Ground-state bootstrap of two coupled Kerr oscillators

Bosonic modes a and b have, with no cut-off on the number of quanta,
  H = a†²a² − 3a†a + 2b†²b² + 0.25(a†b†a + a†ab).
Bound its lowest eigenvalue E₀ on both sides.

Bounds, including derived ones, are rounded outwards (lower ones down, upper ones up). Widths, growth factors and percentages come from the printed numbers, and keep two significant digits.

H conserves a†a. Means are taken in a ground state, averaged over all phase rotations that fix H and complex conjugation, so they are real. The equations of motion are
  [a, H] = 2a†a² + 0.25b†a + 0.25ab − 3a
  [b, H] = 4b†b² + 0.25a†a
Stationarity, ⟨[O, H]⟩ = 0, gives
  O = b: 4⟨b†b²⟩ + 0.25⟨a†a⟩ = 0
  O = b²: 8⟨b†b³⟩ + 0.5⟨a†ab⟩ + 4⟨b²⟩ = 0
  O = a†ab: 4⟨a†b†ab²⟩ + 0.25⟨a†²a²⟩ + 0.25⟨a†a⟩ = 0
No operator lowers the ground energy, so ⟨O†[H, O]⟩ ≥ 0:
  O = a: −2⟨a†²a²⟩ − 0.5⟨a†ab⟩ + 3⟨a†a⟩ ≥ 0
  O = a†: 2⟨a†²a²⟩ + 0.5⟨a†ab⟩ + ⟨a†a⟩ + 0.5⟨b⟩ − 3 ≥ 0
  O = b: −4⟨b†²b²⟩ − 0.25⟨a†ab⟩ ≥ 0
  O = b†: 4⟨b†²b²⟩ + 0.25⟨a†ab⟩ + 8⟨b†b⟩ ≥ 0
  O = a†b: 2⟨a†²b†a²b⟩ − 4⟨a†b†²ab²⟩ − 0.25⟨a†²a²b⟩ + 0.5⟨a†b†ab²⟩ + ⟨a†b†ab⟩ − 4⟨b†²b²⟩ − 0.5⟨a†ab⟩ + 0.5⟨b†b²⟩ − 3⟨b†b⟩ ≥ 0

A product of two consecutive integers is nonnegative, so it may be subtracted:
  H − 0.077(a†a − 1)(a†a − 2) − 0.43(a†a − 2)(a†a − 3) − 0.00073(a†a − 3)(a†a − 4) − 0.0018(b†b − 1)(b†b − 2) − 0.0011(a†a + b†b − 1)(a†a + b†b − 2) − 0.19(a†a + b†b − 2)(a†a + b†b − 3) − 0.0019(a†a + b†b − 3)(a†a + b†b − 4) = 0.29927a†²a² − 0.386a†b†ab + 1.8052b†²b² + 0.25(a†b†a + a†ab) − 0.34802a†a + 0.7772b†b − 3.91136
This equals −4.6 + v†Gv, where the positive pivots of G's Gaussian elimination show that it is a sum of squares:
  v = (b², b†b, a†a, b, 1), G = [1.4952, 0, 0, 0.36, 0; 0, 0.31, −0.193, −0.36, −0.03; 0, −0.193, 0.29927, 0.25, −0.323645; 0.36, −0.36, 0.25, 0.5272, 0; 0, −0.03, −0.323645, 0, 0.68864], pivots ≈ 1.5, 0.31, 0.18, 0.019, 0.020
So E₀ ≥ −4.6. With squares only, the optimum has ⟨(a†a − 2)(a†a − 3)⟩ = −0.13, which no whole number of quanta allows. Imposing the sign of such products, near the mean numbers that diagonalization gives for the Kerr modes and their total, closes 77% of its distance from the best upper bound found below.

By themselves, squares O†O with O above degree 2 add nothing, since their leading terms can't cancel. They count in the rows that impose both ⟨O†O⟩ ≥ 0 and ⟨O†[H, O]⟩ ≥ 0, which do not use the products. The table has the least and greatest ⟨H⟩ that the constraints allow, for all O up to a degree, from exactly checked semidefinite duals. The width between them is relative to 2.04, the best upper bound's gain over the best coherent state, whose energy is about −2.519.

constraints | free moments | lower | upper | width | seconds
squares only | 13 | −4.5874 | none | — | 0.05
squares and such products | 13 | −4.5652 | none | — | 0.09
both, degree 2 | 18 | −4.5874 | −1.22 | 1.7 | 0.1
both, degree 3 | 31 | −4.583 | −4.33 | 0.12 | 0.3
both, degree 4 | 47 | −4.55864985 | −4.33 | 0.11 | 0.9
both, degree 5 | 66 | −4.55864985 | −4.55864984 | 4.9×10⁻⁹ | 3

A trial state with 30 oscillator states a mode gives E₀ ≤ −4.55864984. With constraints left out at degree 4, and a looser tolerance that alone can cost up to 3×10⁻⁸, each bound's distance from the opposite end of the best interval, [−4.55864985, −4.55864984], grows by the factor in brackets:

restriction | lower | upper
O above degree 2 only annihilates | −4.583 (×2.4×10⁶) | −1.37 (×14)
O above degree 2 has at most one creation operator | −4.55864986 (×2.0) | −2.93 (×7.1)
no O above degree 2 mixes modes | −4.55864985 (×1.0) | −4.32 (×1.0)
⟨O†[H, O]⟩ ≥ 0 only to degree 3, stationarity kept | −4.55864986 (×2.0) | −4.33 (×1.0)
⟨O†O⟩ only to degree 3 | −4.558718 (×6800) | −4.33 (×1.0)

With ⟨H⟩ at most the trial state's energy, the constraints bound other means, beside uncertified values.

mean of | certified at degree 4 | an optimum with squares only
a†a | [1.99999, 2.00001] | 2.15
b†b | [0.57493, 0.57494] | 0.60
a†²a² | [1.99999, 2.00001] | 2.49
a†b†ab | [1.14987, 1.14988] | 1.27

The best coherent state, rounded to a = 1.3 and b = −0.5, gives E₀ ≤ −2.511. On the Fock states |2, 0⟩, |2, 1⟩, |2, 2⟩,
  H = [−4, 0.5, 0; 0.5, −4, 0.5√2; 0, 0.5√2, 0],
and the vector (−0.9, 1, −0.16) gives E₀ ≤ −4.55778. The ratio ⟨a†²a²⟩/⟨a†a⟩² is in [0.4999, 0.5001], so the number distribution is narrower than Poisson's.